18 free fermions in a dodecomino

· A B C · D
E F G H I J
K · · L · ·

A to L are unit squares. Spinless fermions fill the lowest 18 levels λₙ of the continuum −∇² in their union, which has hard walls. Bound each level and the total energy. Which particle numbers close a shell?

Bounds, including those on the gaps between levels, are rounded outwards (lower ones down, upper ones up). Gaps and percentages come from the printed bounds.

With area 12, the Li–Yau bound on the sum is 2π×18²/12 ≥ 169.6. Cutting the region into rectangles, and freeing each side that isn't entirely wall, lowers every level. A rectangle's levels are π² times the sum of (half-waves/length)² along x and y:

piece | size | hard on | levels/π²
ABFG | 2×2 | bottom, top | 0 + (1/2)² = 1/4; (1/2)² + (1/2)² = 1/2; 0 + 1 = 1; (1/2)² + 1 = 5/4; 1 + (1/2)² = 5/4; 1 + 1 = 2; too high: 0 + (3/2)² = 9/4
CH | 1×2 | top | 0 + (1/4)² = 1/16; 0 + (3/4)² = 9/16; 1 + (1/4)² = 17/16; 0 + (5/4)² = 25/16; 1 + (3/4)² = 25/16; too high: 1 + (5/4)² = 41/16
DJ | 1×2 | right, bottom, top | (1/2)² + (1/2)² = 1/2; (1/2)² + 1 = 5/4; too high: (1/2)² + (3/2)² = 5/2
EK | 1×2 | left, bottom, top | (1/2)² + (1/2)² = 1/2; (1/2)² + 1 = 5/4; too high: (1/2)² + (3/2)² = 5/2
I | 1×1 | bottom, top | 0 + 1 = 1; 1 + 1 = 2; too high: 0 + 2² = 4
L | 1×1 | left, right, bottom | 1 + (1/2)² = 5/4; too high: 1 + (3/2)² = 13/4

Hard partitions raise every level:

piece | size | levels/π²
ABCFGH | 3×2 | (1/3)² + (1/2)² = 13/36; (2/3)² + (1/2)² = 25/36; (1/3)² + 1 = 10/9; 1 + (1/2)² = 5/4; (2/3)² + 1 = 13/9; 1 + 1 = 2; (4/3)² + (1/2)² = 73/36; (1/3)² + (3/2)² = 85/36; (2/3)² + (3/2)² = 97/36; (4/3)² + 1 = 25/9; (5/3)² + (1/2)² = 109/36; 1 + (3/2)² = 13/4; too high: (5/3)² + 1 = 34/9
DJ, EK | 1×2 | 1 + (1/2)² = 5/4; 1 + 1 = 2; 1 + (3/2)² = 13/4; too high: 2² + (1/2)² = 17/4
I, L | 1×1 | 1 + 1 = 2; too high: 1 + 2² = 5

Crouzeix–Raviart levels μₙ on triangles of diameter at most h give 1/λₙ ≤ 1/μₙ + (0.1893h)² (Liu). This proves λ₂₅ ≥ 36.2, which lets the Lehmann–Goerisch method turn 24 piecewise polynomial Ritz functions into lower bounds. Level by level, there are four lower bounds and two upper ones:

n | ≥ cut | ≥ enclosing 6×3 box | ≥ Liu | ≥ Lehmann | ≤ Ritz | ≤ partitioned
1 | 0.61 | 1.37 | 3.28 | 3.3136 | 3.3137 | 3.57
2 | 2.46 | 2.19 | 5.72 | 5.8143 | 5.8144 | 6.86
3 | 4.93 | 3.56 | 8.39 | 8.5454 | 8.5456 | 10.97
4 | 4.93 | 4.66 | 9.38 | 9.5445 | 9.5447 | 12.34
5 | 4.93 | 5.48 | 9.94 | 10.1043 | 10.1045 | 12.34
6 | 5.55 | 5.48 | 11.10 | 11.2407 | 11.2409 | 12.34
7 | 9.86 | 6.85 | 12.45 | 12.6305 | 12.6306 | 14.26
8 | 9.86 | 7.95 | 13.72 | 13.9182 | 13.9184 | 19.74
9 | 10.48 | 8.77 | 15.14 | 15.3792 | 15.3793 | 19.74
10 | 12.33 | 10.14 | 16.33 | 16.6248 | 16.6250 | 19.74
11 | 12.33 | 10.96 | 16.81 | 17.1009 | 17.1010 | 19.74
12 | 12.33 | 10.96 | 19.35 | 19.7375 | 19.7377 | 19.74
13 | 12.33 | 11.24 | 19.36 | 19.7392 | 19.7393 | 20.02
14 | 12.33 | 12.33 | 22.19 | 22.6448 | 22.6464 | 23.31
15 | 15.42 | 14.25 | 23.06 | 23.6163 | 23.6172 | 26.60
16 | 15.42 | 14.25 | 24.01 | 24.5744 | 24.5761 | 27.42
17 | 19.73 | 14.53 | 25.07 | 25.6988 | 25.7010 | 29.89
18 | 19.73 | 16.72 | 27.76 | 28.4985 | 28.5017 | 32.08

Below, bracketing sums the cut and partitioned columns, and the finer Liu row and the last row sum theirs. The other rows are separate runs. Rows with a polynomial degree use Lehmann–Goerisch and Ritz, on meshes that are plain or graded towards the re-entrant corners. Liu's totals are compared with the last upper bound.

method | size | total ≥ | total ≤ | gap/upper | time
bracketing | 6 and 5 pieces | 185 | 331 | 44% | –
Liu, h = 0.50 | 266 edges | 222.4 | – | 23% | 40 ms
Liu, h = 0.13 | 4520 edges | 283.0 | – | 2.0% | 0.4 s
degree 2 | 75 functions | no bound, as Ritz value 24 is 45.33 | 325.6 | – | 6 ms
degree 3 | 184 functions | 267 | 292 | 8.6% | 30 ms
degree 3, graded | 796 functions | 284.9 | 289.9 | 1.7% | 80 ms
degree 5, graded | 4026 functions | 288.725 | 288.738 | 0.0045% | 0.3 s

With λ₁₉ ≥ 29.1593, the lower bounds' mean spacing is 1.44. The widest proved gaps follow 13 particles (at least 2.90, or 2.0 spacings), 17 particles (at least 2.79, or 1.9 spacings) and two particles (at least 2.73, or 1.9 spacings). Even the narrowest, after twelve particles, is at least 0.0015, so all 18 levels are simple.